Delsarte–Yudin bounds for 40 particles on a circle with the soft-core repulsion 1/(1 + r⁶)

N = 40 classical particles lie on the unit circle in ℝ², and r is the chord between two. The energy E sums 1/(1 + r⁶) over all 780 pairs, and E₀ is its minimum. Particles may coincide.

Bounds, including those on the energy's second difference in N, are rounded outwards (lower ones down, upper ones up). Gaps and the slack on the trial come from the printed bounds.

Write 1/(1 + r⁶) as f(t), with t = x·y = 1 − r²/2. For a pair at the angle θ put P_k(t) = cos kθ. By the addition theorem, each structure factor S_k = 1 + (1/20) Σ_pairs P_k(t) is a sum of squares. For h = Σ c_k P_k,
E = 800 c₀ − 20 h(1) + Σ_pairs (f − h) + 20 Σ_(k≥1) c_k S_k,
so E₀ ≥ 800 c₀ − 20 h(1) if h ≤ f and c₁, c₂, … ≥ 0. Numerically f = 0.360 + 0.521 P₁ + 0.209 P₂ + 0.00461 P₃ − 0.0585 P₄ − 0.0426 P₅ − 0.0113 P₆ + … The negative P₄ term rules out h = f.

Linear programs find h, and interval arithmetic proves h ≤ f. The dual optimum (uncertified) gives a particle w partners at each contact point t, and its first negative S_k shows the least degree worth trying next.
degree | t (w) with w ≥ 0.01 | f(t) | lower bound | next S_k ≤ −0.002 (k ≤ 40) | seconds
1 | −0.026 (39) | 0.104 | 80 | S₂ = −38 | 0.06
2 | −1 (12), 0.251 (21.3), 1 (5.7) | 0.015, 0.229, 1 | 214.5 | S₃ = −20 | 0.04
3 | −0.931 (11.9), 0.08 (18.5), 1 (8.6) | 0.017, 0.138, 1 | 226.949 | S₆ = −14 | 0.04
6 | −1 (8.2), −0.738 (3.7), 0.067 (18.4), 1 (8.7) | 0.015, 0.023, 0.133, 1 | 227.266 | S₇ = −8.6 | 0.05
8 | −0.992 (10.1), −0.347 (1.7), 0.036 (18.4), 1 (8.9) | 0.016, 0.049, 0.122, 1 | 227.4922 | S₁₀ = −3.0 | 0.05
11 | −0.998 (10), −0.765 (0.14), −0.196 (1.3), 0.018 (18.7), 1 (9) | 0.015, 0.022, 0.068, 0.117, 1 | 227.51837 | S₁₄ = −1.2 | 0.07
15 | −0.999 (10), −0.885 (0.04), −0.569 (0.03), −0.129 (0.72), 0.006 (19.3), 1 (9) | 0.015, 0.018, 0.031, 0.08, 0.113, 1 | 227.5211 | S₁₈ = −0.35 | 0.08
20 | −1 (10), 0 (20), 1 (9) | 0.015, 0.111, 1 | 227.52127 | – | 0.1

The best of 300 descents puts the particles on 4 sites, to within r = 0.02: 4 sites holding 10. Pairs of sites lie at t = −1 (×2), 0 (×4). Its S_k start 0, 0, 0, 40, 0, 0. Its verified energy gives 227.52127 ≤ E₀ ≤ 227.52137. Random positions average 280.89, so the correlation energy (the amount that the upper bound saves) is 53.37. Relative to the correlation energy, the gap is 276% at degree 1, 24% at 2, 1.1% at 3, 0.48% at 6, 0.055% at 8, 0.0056% at 11, 0.00051% at 15 and 0.00019% at 20.

A short certificate is exactly
h = 0.309394 + 0.44615 P₁ + 0.19456 P₂ + 0.04405 P₃ + 0.00295 P₆ + 0.00155 P₇ + 0.00078 P₁₀ + 0.00056 P₁₁,
with h ≤ f proved on 26 subintervals. It has h(1) = 0.999994 against f(1) = 1, so E₀ ≥ 227.51532. Its slack on the trial is 0.00605. From unrounded values, the S_k supply under 0.1% of that. The table shares out the rest, assigning the trial's pairs to the nearest local minimum of f − h.
t | P₁, P₂, P₃, P₆, P₇, P₁₀, P₁₁ | f | h | pairs | share of slack
−0.997 | −0.997, 0.988, −0.973, 0.894, −0.856, 0.715, −0.658 | 0.015453 | 0.015444 | 200 | 35.1%
−0.766 | −0.766, 0.174, 0.5, −0.5, −0.174, 0.766, −0.173 | 0.022192 | 0.022191 | 0 | 0%
−0.195 | −0.195, −0.924, 0.555, −0.383, 0.981, 0.382, 0.832 | 0.068250 | 0.068247 | 0 | 0%
0.018 | 0.018, −0.999, −0.054, −0.994, −0.126, −0.984, −0.197 | 0.116608 | 0.116608 | 400 | 47.0%
1 | 1, 1, 1, 1, 1, 1, 1 | 1.000000 | 0.999994 | 180 | 17.9%

The same h gives E₀ ≥ 0.154697N² − 0.499997N for every N.
N | lower | trial's sites × occupancy | upper
38 | 204.382 | 2×10 + 2×9 | 204.785
39 | 215.794 | 3×10 + 1×9 | 216.100
40 | 227.51532 | 4×10 | 227.52137
41 | 239.545 | 1×11 + 3×10 | 239.856
42 | 251.885 | 2×11 + 2×10 | 252.289
With the best bounds for 40, this puts E₀(41) − 2E₀(40) + E₀(39) between 0.29 and 0.92.

Must particles come close? If all pairs have r ≥ r₀, h ≤ f is only needed there, and degree 40 gives E ≥ 227.5932 for r₀ = 0.02. That exceeds the upper bound, so every ground state has a pair with r < 0.02.